A ring of 25 squares around 1/6 of a flux quantum

· A B C D E F
· G H ○ I J K
L M N ○ ○ O ·
P Q R S T U V
W X Y · · · ·

A flux f = 1/6 threads the hole ○, and the lettered unit squares are field-free, with Neumann walls. Bound the lowest eigenvalue λ₁ of the continuum magnetic Laplacian.

Bounds, including those on the difference between two levels, are rounded outwards (lower ones down, upper ones up). Gaps and that difference come from the printed bounds.

For an upper bound, let ψ have constant modulus, and let its phase change only across the strips from the hole to the outside: C, O, S and T of length 1; DI and GH of length 2; IJK and LMN of length 3. They cross at right angles in I, and add like resistors, to Σ1/length = 17/3, so λ₁ ≤ (π/3)²/(25×17/3) ≤ 0.00775.

From below, split ψ into its means on the squares and a remainder, which costs at least π². That gives 1/λ₁ ≤ 1/a + 1/π², where a is the lowest level of the squares' graph Laplacian, with the phase π/3 on RS. Less 0.00447, that matrix has these Gaussian pivots:

square | neighbours | diagonal | pivot
A | B G | 1.99553 | 1.996
B | A C H | 2.99553 | 2.494
C | B D | 1.99553 | 1.595
D | C E I | 2.99553 | 2.368
E | D F J | 2.99553 | 2.573
F | E K | 1.99553 | 1.607
G | A H M | 2.99553 | 2.360
H | B G N | 2.99553 | 1.781
I | D J | 1.99553 | 1.471
J | E I K O | 3.99553 | 2.514
K | F J | 1.99553 | 0.662
L | M P | 1.99553 | 1.996
M | G L N Q | 3.99553 | 2.894
N | H M R | 2.99553 | 1.812
O | J U | 1.99553 | 1.159
P | L Q W | 2.99553 | 2.378
Q | M P R X | 3.99553 | 2.892
R | N Q S Y | 3.99553 | 2.825
S | R T | 1.99553 | 1.641
T | S U | 1.99553 | 1.386
U | O T V | 2.99553 | 1.386
V | U | 0.99553 | 0.274
W | P X | 1.99553 | 1.428
X | Q W Y | 2.99553 | 1.408
Y | R X | 1.99553 | 3.6×10⁻⁵

All 25 are positive, so a > 0.00447 and λ₁ ≥ 0.00446. On Crouzeix–Raviart triangles of diameter h:

h | edges | Liu's bound | linear Ritz | gap/Ritz | time
1 | 167 | 0.00489 | 0.00606 | 19% | 20 ms
1/2 | 634 | 0.00517 | 0.00565 | 8.5% | 40 ms
1/4 | 2468 | 0.00530 | 0.00550 | 3.6% | 60 ms
1/8 | 9736 | 0.005359 | 0.005434 | 1.4% | 0.4 s

Given Liu's bound on a higher level, Lehmann–Goerisch with quartic elements encloses two.

f | graph bound | given | λ₁ | λ₂ | strips' bound
1/12 | 0.00111 | λ₃ ≥ 0.308 | 0.001359 to 0.001360 | 0.1194 to 0.1195 | π²/5100 ≤ 0.00194
1/6 | 0.00446 | λ₃ ≥ 0.318 | 0.005395 to 0.005396 | 0.1098 to 0.1099 | π²/1275 ≤ 0.00775
1/4 | 0.00989 | λ₃ ≥ 0.331 | 0.01195 to 0.01196 | 0.09654 to 0.09655 | 3π²/1700 ≤ 0.0175
1/3 | 0.0170 | λ₃ ≥ 0.344 | 0.02070 to 0.02071 | 0.08166 to 0.08168 | 4π²/1275 ≤ 0.0310
5/12 | 0.0251 | λ₃ ≥ 0.355 | 0.03061 to 0.03062 | 0.06760 to 0.06761 | π²/204 ≤ 0.0484
1/2 | 0.0299 | λ₃ ≥ 0.359 | 0.03676 to 0.03677 | 0.05998 to 0.06000 | 3π²/425 ≤ 0.0697

At f = 1/2 they avoid crossing by 0.0232 to 0.0233, and the lower quartic state has these probabilities, in percent and uncertified:

  · 5.9 5.0 3.1 1.6 0.9 0.7
  · 6.4 5.9   ○ 1.0 0.5 0.6
7.4 6.9 6.2   ○   ○ 0.1   ·
7.6 7.1 6.0 3.6 1.4 0.3 0.2
7.7 7.3 6.6   ·   ·   ·   ·